Onsager's bound for 43 line charges in a round harmonic trap

43 classical line charges (or point vortices) move in a plane: 25 of kind A (charge q = 2, stiffness s = 1), 12 of kind B (charge q = 1, stiffness s = 3), 4 of kind C (charge q = 1, stiffness s = 4) and 2 of kind D (charge q = 2, stiffness s = 8). A pair at distance r has the energy −qq′ ln r, and the trap gives each particle qsρ²/2, where ρ is its distance from the centre. A charge 10 of the same sign is fixed at the centre. Enclose the lowest energy E₀.

Bounds are rounded outwards (lower ones down, upper ones up). Percentage gaps come from the printed bounds.

Onsager's idea is to smear each charge over a disc of radius a. By Newton's theorem that can only lower the repulsions, and it adds the self-energy q²(1/8 − ½ ln a). The result is a charged fluid, whose energy is convex in its density, so it can't lie below the fluid's equilibrium.

The fluid. A layer that encloses the charge y balances at ρ² = y/s, and adds (y/2)(1 − ln(y/s)) per unit charge, whose integral is y²(3/8 − ¼ ln(y/s)). Stiffer kinds lie inside, with empty gaps between them.
kind | y | ρ | energy
D | 10 to 14 | 1.118 to 1.323 | 14.157
C | 14 to 18 | 1.871 to 2.121 | −12.445
B | 18 to 30 | 2.449 to 3.162 | −156.949
A | 30 to 80 | 5.477 to 8.944 | −4183.473
The total is −4338.710.

Smearing also raises a particle's trap energy by (1/4)qsa². The two costs are least at a² = q/s, when the disc has the fluid's density, and then total q²(3/8 − ½ ln a). The table uses the unrounded a.
kind | a | cost each | cost in all
A | 1.4142 | 0.80685 | 20.171
B | 0.5774 | 0.64965 | 7.796
C | 0.5 | 0.72157 | 2.886
D | 0.5 | 2.88629 | 5.773
Subtracting 36.626 gives E₀ ≥ −4375.34.

The best of 300 numerical descents gives −4375.34 ≤ E₀ ≤ −4368.21. Its particles lie at these ρ:
kind | fluid | crystal | 2a | median distance to the nearest particle of any kind
A | 5.48–8.94 | 2 at 6.36–6.38, 10 at 6.56–6.69, 2 at 7.82, 11 at 8.03–8.04 | 2.83 | 2.32
B | 2.45–3.16 | 12 at 2.74–2.83 | 1.15 | 1.24
C | 1.87–2.12 | 4 at 1.95 | 1.00 | 1.06
D | 1.12–1.32 | 2 at 1.22 | 1.00 | 1.57

Overlapping discs account for 4.2% of the gap (uncertified, from unrounded values): 25 AA pairs within 2.83, the closest at 2.15 (4.2%) and 4 BC pairs within 1.08, the closest at 1.06 (under 0.1%). The rest is the smeared crystal's energy above the fluid's. Relative to Σq² = 124, the gap is 5.8%. Other shapes, each at its best size, do no better:
smearing | lower bound | gap
hollow rings | −4381.4 | 11%
Gaussian clouds | −4377.73 | 7.7%
discs of one radius, 0.962 | −4387.7 | 16%